Closed-walk bounds for the Γ-matrix Kitaev model on the bond-decorated PtS net, K = (1, 1)

Spins 3/2, each with five anticommuting Hermitian matrices Γ that square to 1, sit on the infinite PtS net with an extra site on every bond. Its 3D cell has twelve sites (A1, A2, B1, B2, C1 to C8), and C3(0,1,0) is C3 shifted by (0,1,0) cells. Each cell's 16 bonds form two symmetry classes:
class 1, K₁ = 1: A1–C1, A1–C2, A1–C3(0,1,0), A1–C7, A2–C4, A2–C5, A2–C6, A2–C8 (making four-arm stars)
class 2, K₂ = 1: B1–C1, B1–C3, B1–C4, B1–C5(−1,0,0), B2–C2(0,0,−1), B2–C6(−1,0,0), B2–C7(0,−1,−1), B2–C8 (making four-arm stars)
A site uses a different Γ for each of its bonds in H = Σ K ΓᵢΓⱼ. Bound the ground-state energy per site, e, without assuming a flux sector.

Bounds are rounded outwards (lower ones down, upper ones up). Gaps come from the printed bounds.

Kitaev's mapping turns H into free Majorana fermions with conserved bond signs uᵢⱼ = −uⱼᵢ = ±1. For the best signs, e = −⟨|ε|⟩/2, averaged over the eigenvalues ε of Mᵢⱼ = iKuᵢⱼ. Row sums show |ε| ≤ 4. The moments μₙ = ⟨εⁿ⟩ count closed walks, and odd loops cancel against their reverses. Let w₁ be the mean product of iu around these loops, from −1 (π flux) to 1:
w₁: A2–C5–B1(1,0,0)–C4(1,0,0)–A2(1,0,0)–C8(1,0,0)–B2(1,0,0)–C6, two octagons a cell
With ΣK² = 4 at A1, 4 at B1 and 2 at C1,
  μ₂ = 8/3
  μ₄ = 40/3
  μ₆ = 224/3
  μ₈ = 1336/3 + (8/3)w₁
  μ₁₀ = 8288/3 + (160/3)w₁
  μ₁₂ = 52816/3 + 688w₁

Per cell, M maps the amplitudes of eight C sites onto only four A and B sites, so 1/3 of the modes are zero in every sector. Leaving those out makes μ₀ = 2/3. Cauchy–Schwarz gives e ≥ −√(μ₀μ₂)/2 ≥ −0.6667. An even polynomial that touches t = |ε| from above at 3/2 and 5/2 uses more:
  17775 + 15244t² − 1328t⁴ + 64t⁶ − 30720t = (2t − 3)²(2t − 5)²(79 + 32t + 4t²) ≥ 0.
Averaging gives 30720⟨|ε|⟩ ≤ 118718/3 for any flux. So e ≥ −59359/92160 > −0.6441.

For a trial sector, take u = 1 along each bond as listed, but −1 on A2–C5 and B2–C2(0,0,−1), repeated in every cell. Then w₁ = −1, and this sector has μ₄ = 40/3 and μ₆ = 224/3. Hölder's inequality gives e ≤ −√(μ₂³/μ₄)/2 ≤ −0.5962, and polynomials under |ε| of degree 8, 12, 16, 20 and 32 give −0.6356, −0.6415, −0.6425, −0.6426 and −0.6426. An uncertified band sum is −0.6426.

Any even polynomial above |ε| on [0, 4] bounds e from below once every loop is given its worst flux. A linear program picks one of each degree, and Sturm's theorem checks it. The last two columns describe the uncertified optimum, and unlike the others use that two loops' signs can fix a third's.
degree | loop types | e ≥ | relative gap to −0.6426 | touches at t | w₁
2 | 0 | −0.6667 | 3.8% | 2.0 | –
4 | 0 | −0.6571 | 2.3% | 1.9, 4.0 | –
6 | 0 | −0.6440 | 0.22% | 1.4, 2.4 | –
8 | 1 | −0.6436 | 0.16% | 1.4, 2.4, 4.0 | −1
10 | 1 | −0.6428 | 0.031% | 1.2, 2.0, 2.5 | −1
12 | 1 | −0.6428 | 0.031% | 1.2, 2.0, 2.5, 4.0 | −1
14 | 1 | −0.6427 | 0.016% | 1.2, 1.7, 2.3, 2.6 | −1
16 | 7 | −0.6427 | 0.016% | 1.2, 1.7, 2.2, 2.3, 2.6 | −1
18 | 7 | −0.6427 | 0.016% | 1.2, 1.6, 1.7, 2.0, 2.3, 2.6 | −1
20 | 13 | −0.6427 | 0.016% | 1.2, 1.6, 1.7, 1.9, 2.0, 2.3, 2.6 | −1

The best lower bound is the table's entry for degree 14, from a separate polynomial that isn't printed. So −0.6427 ≤ e ≤ −0.6426. At degree 20, and using that two loops' signs can fix a third's, w₁ ≥ −0.76 would force e ≥ −0.6425, so over 88% of those octagons have π flux.